Limits on short-range order in an alloy on the honeycomb lattice

The infinite honeycomb lattice consists of the integer points (x, y) with x − y not divisible by 3, with metric R² = x² + xy + y². A fraction θ of the sites hold solute atoms (n = 1), and the rest host atoms (n = 0). Each symmetry class of pairs has a mean P = ⟨nᵢnⱼ⟩ and a Warren–Cowley parameter α = (P − θ²)/(θ − θ²).

class | R² | example | pairs per site
1 | 1 | (1,0) to (0,1) | 3/2
3 | 4 | (−1,0) to (1,0) | 3/2
4 | 7 | (−2,0) to (0,1) | 3
5 | 9 | (−2,0) to (1,0) | 3

Bound α₅ from both sides, over all arrangements with (θ, α₁, α₃, α₄) = (1/5, −0.25, 0, −0.25), (1/3, −0.25, 0.5, 0.1), (1/2, 0, 0.7, −0.2) or (1/4, −0.3, −0.05, −0.3).

An inequality that holds in every state of a small cluster can be averaged over all the cluster's symmetry images. That makes it a linear constraint on the moments (θ, P₁, P₃, P₄, P₅) in any configuration, periodic or not. Below, a, b, c, … are the values on a cluster's sites, in order, and brackets give the classes of their pairs. Coexisting domains of periodic structures attain any weighted mean of their moments.

For (1/5, −0.25, 0, −0.25), P = (1 + 4α)/25.
Trivially P₁ ≥ 0, so α₁ ≥ −1/4. Let I be the pure host, with moments (0, 0, 0, 0, 0). Let II be solute atoms only at (2,−3), (0,−1), (4,0), (8,0), (−6,1), (0,1), (2,1), (3,2), (−2,3), (3,4), (1,6), (1,8), with periods (5,5), (−5,10) (50-site 5×5 cell), with moments (6/25, 0, 4/25, 0, 0). The mixture (1/6) I + (5/6) II attains it.
On the pair a (1,0), b (0,1) [in class 1], L₁ = ⟨a(1−b)⟩ = θ − P₁ ≥ 0.
P₁ = θ − L₁ ≤ 1/5, so α₁ ≤ 1. Let III be the pure solute, with moments (1, 1, 1, 1, 1). The mixture (4/5) I + (1/5) III attains it.

Now fix α₁ = −0.25, so that P₁ = 0.
Trivially P₃ ≥ 0, so α₃ ≥ −1/4. Let IV be solute atoms only where x − y ≡ 1, 8 mod 12 (8-site cell), with moments (1/4, 0, 0, 1/12, 0). The mixture (1/5) I + (4/5) IV attains it.
On (−1,0), (1,0) [in class 3], L₂ = ⟨b(1−a)⟩ = θ − P₃ ≥ 0.
P₃ = θ − L₂ ≤ 1/5, so α₃ ≤ 1. Let V be solute atoms only at (0,1), (2,1), with periods (2,2), (−2,4) (8-site 2×2 cell), with moments (1/4, 0, 1/4, 0, 0). The mixture (1/5) I + (4/5) V attains it.

Now fix α₃ = 0, so that P₁ = 0 and P₃ = 1/25.
Trivially P₄ ≥ 0, so α₄ ≥ −1/4. Let VI be solute atoms only where x − y ≡ 1 mod 3 (2-site cell), with moments (1/2, 0, 0, 0, 1/2). The mixture (47/100) I + (1/4) II + (7/25) VI attains it.
On the 4-site cluster a (1,0), b (2,0), c (3,1), d (0,2) [ab in class 1; ad, bc in a further class 2, with R² = 3; bd in 3; ac, cd in 4], the integer N = a+b−c+d has ⟨N⟩ = 2θ and ⟨N²⟩ = 4θ + 2P₁ + 2P₃ − 4P₄, so N(N−1) ≥ 0 gives L₃ = θ + P₁ + P₃ − 2P₄ ≥ 0.
P₄ = (θ + P₁ + P₃ − L₃)/2 ≤ 3/25, so α₄ ≤ 1/2. Let VII be solute atoms only where 2x + 7y ≡ 1, 2, 10, 13, 26, 29 mod 36 (24-site cell), with moments (1/4, 0, 0, 1/8, 0). Let VIII be solute atoms only where x − y ≡ 1, 5 mod 9 (6-site cell), with moments (1/3, 0, 1/9, 2/9, 0). The mixture (8/25) I + (8/25) VII + (9/25) VIII attains it.

Now fix α₄ = −0.25, so that P₁ = 0, P₃ = 1/25 and P₄ = 0.
Trivially P₅ ≥ 0, so α₅ ≥ −1/4. Let IX be solute atoms only where x − y ≡ 1, 8 mod 15 (10-site cell), with moments (1/5, 0, 0, 0, 0). The mixture (1/20) I + (7/10) IX + (1/4) II attains it.
On (−1,0), (1,0), (2,0) [bc in 1; ab in 3; ac in 5], (b+c−a)(b+c−a−1) ≥ 0 gives L₄ = θ + P₁ − P₃ − P₅ ≥ 0.
P₅ = θ + P₁ − P₃ − L₄ ≤ 4/25, so α₅ ≤ 3/4. The mixture (13/25) I + (4/25) V + (8/25) VI attains it. These bounds on α₅ span 80% of a lone pair's range, −1/4 to 1.

For (1/3, −0.25, 0.5, 0.1), P = (1 + 2α)/9, so P₁ = 1/18, P₃ = 2/9 and P₄ = 2/15.
On a (0,−1), b (3,−1), c (2,0), d (0,1), e (3,1), f (0,2), g (3,2), add these lines, whose means follow the arrows:
  2c + d + e → 4θ
  −(bc + df + eg) → −3P₁
  −(ad + be) − 2cf → −4P₃
  −(ac + bd + cg + ef) → −4P₄
  2(af + bf + fg) + ab + bg + de → 9P₅
Over 2⁷ states the least sum is 0, so L₅ = 4θ − 3P₁ − 4P₃ − 4P₄ + 9P₅ ≥ 0.
P₅ = (3P₁ + 4P₃ + 4P₄ + L₅ − 4θ)/9 ≥ 23/810, so α₅ ≥ −67/180. Let X be solute atoms only at (0,−1), (5,0), (0,1), (2,1), (1,3), (1,5), with periods (3,3), (−3,6) (18-site 3×3 cell), with moments (1/3, 0, 2/9, 1/9, 0). Let XI be solute atoms only at (1,−3), (2,−3), (3,−2), (0,−1), (1,−1), (3,−1), (−1,0), (1,0), (5,0), (−3,1), (−1,1), (0,1), (2,1), (−3,2), (1,2), (−2,3), (−1,3), (4,3), (3,4), (0,5), with periods (5,5), (−5,10) (50-site 5×5 cell), with moments (2/5, 4/25, 1/5, 6/25, 2/25). Let XII be solute atoms only where x + y ≡ 0 mod 2 (4-site cell), with moments (1/2, 1/6, 1/2, 1/6, 1/6). The mixture (16/45) V + (1/5) VIII + (1/10) X + (5/18) XI + (1/15) XII only reaches −7/20.
P₅ = θ + P₁ − P₃ − L₄ ≤ 1/6, so α₅ ≤ 1/4. Let XIII be solute atoms only where 4x − y ≡ 1, 11 mod 12 (8-site cell), with moments (1/4, 0, 1/6, 1/12, 1/12). Let XIV be solute atoms only where 4x − y ≡ 1, 2, 4, 11 mod 12 (8-site cell), with moments (1/2, 1/6, 1/3, 1/3, 1/3). The mixture (1/15) I + (4/15) XIII + (4/15) V + (1/15) VI + (1/3) XIV attains it. These bounds on α₅ span 41% of a lone pair's range, −1/2 to 1.

For (1/2, 0, 0.7, −0.2), P = (1 + α)/4, so P₁ = 1/4, P₃ = 17/40 and P₄ = 1/5.
On the sites of L₄, (a−b+c)(a−b+c−1) ≥ 0 gives L₆ = θ − P₁ − P₃ + P₅ ≥ 0.
P₅ = P₁ + P₃ + L₆ − θ ≥ 7/40, so α₅ ≥ −3/10. Let XV be solute atoms only where x − y ≡ 1, 2, 4, 5 mod 12 (8-site cell), with moments (1/2, 5/12, 1/4, 1/4, 1/6). The mixture (1/80) I + (27/40) XII + (3/10) XV + (1/80) III attains it.
On a (2,−2), b (3,−2), c (0,−1), d (1,−1), e (3,−1), f (−1,0), g (2,0), k (−1,1), l (0,1), m (2,1), o (0,2), p (1,2), add:
  2(a + b + c + d + e + f + g + k + l + m + o + p) → 24θ
  −3(ab + be + cf + fk + mp + op) → −18P₁
  −4(ag + cl + de + dk + go + lm) → −24P₃
  4(al + cg + dm + do + el + gk) + 3(af + bc + bm + ep + fo + kp) → 42P₄
  −2(ak + am + ce + co + eo + km) − 4(bl + dp + fg) → −24P₅
  2(ae + bd + bg + ck + df + fl + gp + lp + mo) − 2(dg + dl + gl) − 4(ac + em + ko) → 0, in class 2
  2(ao + cm + ek) − 2(bf + bp + fp) → 0, in a further class 6, with R² = 12
Over 2¹² states the least sum is 0, so L₇ = 4θ − 3P₁ − 4P₃ + 7P₄ − 4P₅ ≥ 0.
P₅ = (4θ − 3P₁ − 4P₃ + 7P₄ − L₇)/4 ≤ 19/80, so α₅ ≤ −1/20. Let XVI be host atoms only at (0,−1), (1,−1), (−1,0), (1,0), (4,0), (5,0), (−1,1), (0,1), with periods (3,3), (−3,6) (18-site 3×3 cell), with moments (5/9, 10/27, 10/27, 5/27, 2/9). The mixture (37/150) V + (1/20) VI + (17/50) XII + (27/100) XVI + (7/75) III only reaches −3/50. These bounds on α₅ span 13% of a lone pair's range, −1 to 1. They rule out α₅ = 0.

For (1/4, −0.3, −0.05, −0.3), P = (1 + 3α)/16, so P₁ = 1/160, P₃ = 17/320 and P₄ = 1/160.
On a cluster of 13 sites, optimized weights (not listed), checked on all 2¹³ states, give L₈ = 18 − 86θ + 56P₁ + 24P₃ + 66P₄ + 79P₅ ≥ 0.
P₅ = (86θ + L₈ − 18 − 56P₁ − 24P₃ − 66P₄)/79 ≥ 117/6320, so α₅ ≥ −278/1185. Let XVII be solute atoms only where x − y ≡ 1, 4, 11, 14 mod 21 (14-site cell), with moments (2/7, 0, 0, 0, 2/21). Let XVIII be solute atoms only at (0,−7), (0,−1), (−7,0), (−4,0), (4,0), (7,0), (0,1), (2,1), (8,1), (1,5), (0,7), (1,8), with periods (3,3), (−9,12) (42-site cell), with moments (2/7, 0, 2/63, 1/63, 1/14). Let XIX be solute atoms only where x − y ≡ 1, 8 mod 9 (6-site cell), with moments (1/3, 1/9, 2/9, 0, 0). The mixture (17/48) IX + (45/256) II + (77/3840) XVII + (63/160) XVIII + (9/160) XIX only reaches −187/1080.
P₅ = θ + P₁ − P₃ − L₄ ≤ 13/64, so α₅ ≤ 3/4. The mixture (33/80) I + (3/16) V + (63/160) VI + (1/160) III attains it. These bounds on α₅ span 74% of a lone pair's range, −1/3 to 1.

The searches whose results were kept took 3 s.